Chiral Rabi model with a Stark term and a Kerr term: lowest level of a sector

A doublet (σz = ±1, σ₊ = σ₋† = |↑⟩⟨↓|) couples to untruncated oscillators a and b. In units of a's quantum,
H = a†a + b†b − 0.1σz a†a + 0.1a†²a² + (aσ₊ + a†σ₋) + (b†σ₊ + bσ₋).
Enclose the lowest energy E among the states that H connects to |0,0,↓⟩ (no quanta in a, none in b).

Bounds are rounded outwards (lower ones down, upper ones up). Gaps, misses and percentage errors come from the printed numbers.

aσ₊ annihilates |0,0,↓⟩, and b†σ₊ and a†σ₋ alternately generate |0,0,↓⟩, |0,1,↑⟩, |1,1,↓⟩, |1,2,↑⟩, |2,2,↓⟩, …. In this chain d(n) = ⟨n|H|n⟩ and β(n) = ⟨n−1|H|n⟩², counting sites from 0.
|j,j,↓⟩: d(2j) = j + j + 0.1j + 0.1j(j−1) = 0.1j² + 2j, β(2j) = j.
|j,j+1,↑⟩: d(2j+1) = j + (j+1) − 0.1j + 0.1j(j−1) = 0.1j² + 1.8j + 1, β(2j+1) = j+1.
Thus d = 0, 1, 2.1, 2.9, 4.4, 5, 6.9, 7.3, … and β = 0, 1, 1, 2, 2, 3, 3, 4, ….

For any weight q > 0, a link can lower the energy by at most qψ(n)² + (β/q)ψ(n−1)², by a completed square. So H ≥ diag R, with R(n) = d(n) − q(n) − β(n+1)/q(n+1) and q(0) = 0. The weights q(2j) = 2j and q(2j+1) = 1.25(j+1) give
R(2j) = 0.1j² + 2j − 2j − 0.8 = 0.1j² − 0.8,
R(2j+1) = 0.1j² + 1.8j + 1 − 1.25(j+1) − 0.5 = 0.1j² + 0.55j − 0.75.
So R = −0.8, −0.75, −0.7, −0.1, −0.4, … and E ≥ R(0) = −0.8.

Now keep sites 0 to 5 exact. For the tail, q(2j) = 1.25j and q(2j+1) = 1.25(j+1) give
R(2j) = 0.1j² + 2j − 1.25j − 0.8 = 0.1j² + 0.75j − 0.8,
R(2j+1) = 0.1j² + 1.8j + 1 − 1.25(j+1) − 0.8 = 0.1j² + 0.55j − 1.05.
Beyond site 5, R(n) ≥ R(7) = 1.5 ≥ x = −0.762, so there the pivots of H − x, eliminated inwards by p(n) = d(n) − x − β(n+1)/p(n+1), are at least q(n). From q(6) = 3.75, rounding down:
p(5): 5.762 − 3/3.75 → 4.962
p(4): 5.162 − 3/4.962 → 4.557
p(3): 3.662 − 2/4.557 → 3.223
p(2): 2.862 − 2/3.223 → 2.241
p(1): 1.762 − 1/2.241 → 1.315
p(0): 0.762 − 1/1.315 → 0.001
All are positive, so E ≥ −0.762. The state ψ = (20, −15, 7, −3, 1) has Σψ² = 684 and Σdψ² = 225 + 102.9 + 26.1 + 4.4 = 358.4, and the links subtract 2(300√1 + 105√1 + 21√2 + 3√2) ≥ 877.88, so ⟨H⟩ ≤ (358.4 − 877.88)/684 ≤ −0.759.

The coupling lowers the level by S = d(0) − E ≈ 0.761. Each row is a separate certificate, whose pivots keep more digits than the worked ones.
last site kept | lower (pivots) | upper (chain cut there) | gap/S | time
1 | −0.91 | −0.61 | 0.39 | 3 ms
2 | −0.775 | −0.727 | 0.063 | 4 ms
3 | −0.767 | −0.755 | 0.016 | 4 ms
5 | −0.76081 | −0.76070 | 1.4e-4 | 5 ms
6 | −0.7607586 | −0.7607527 | 7.8e-6 | 5 ms
8 | −0.760756363 | −0.760756346 | 2.2e-8 | 4 ms

The bound −0.8 misses by 5.2% of S, of which 85% is ⟨R⟩ − R(0) and 15% the dropped squares. Uncertified, ⟨a†a⟩ ≈ 0.0827, ⟨b†b⟩ ≈ 0.432 and ⟨σz⟩ ≈ −0.300.

Second-order perturbation theory about site 0 gives 0 − 1/1 ≈ −1.000, which is too low by 31% of S. Fourth order adds (1/1²)(1/1 − 1/2.1) ≈ 0.524, and the sum, −0.476, is too high by 37% of S.

With the couplings scaled by λ, new round weights, and the miss and S taken from each row's upper bound:
λ | bound from the least R | E | its miss/S
0.25 | −0.06250 | [−0.06062, −0.06061] | 3.1%
0.5 | −0.2500 | [−0.2254, −0.2253] | 11%
1.5 | −1.625 | [−1.494, −1.493] | 8.8%
2 | −2.600 | [−2.407, −2.406] | 8.1%
3 | −5.100 | [−4.780, −4.779] | 6.7%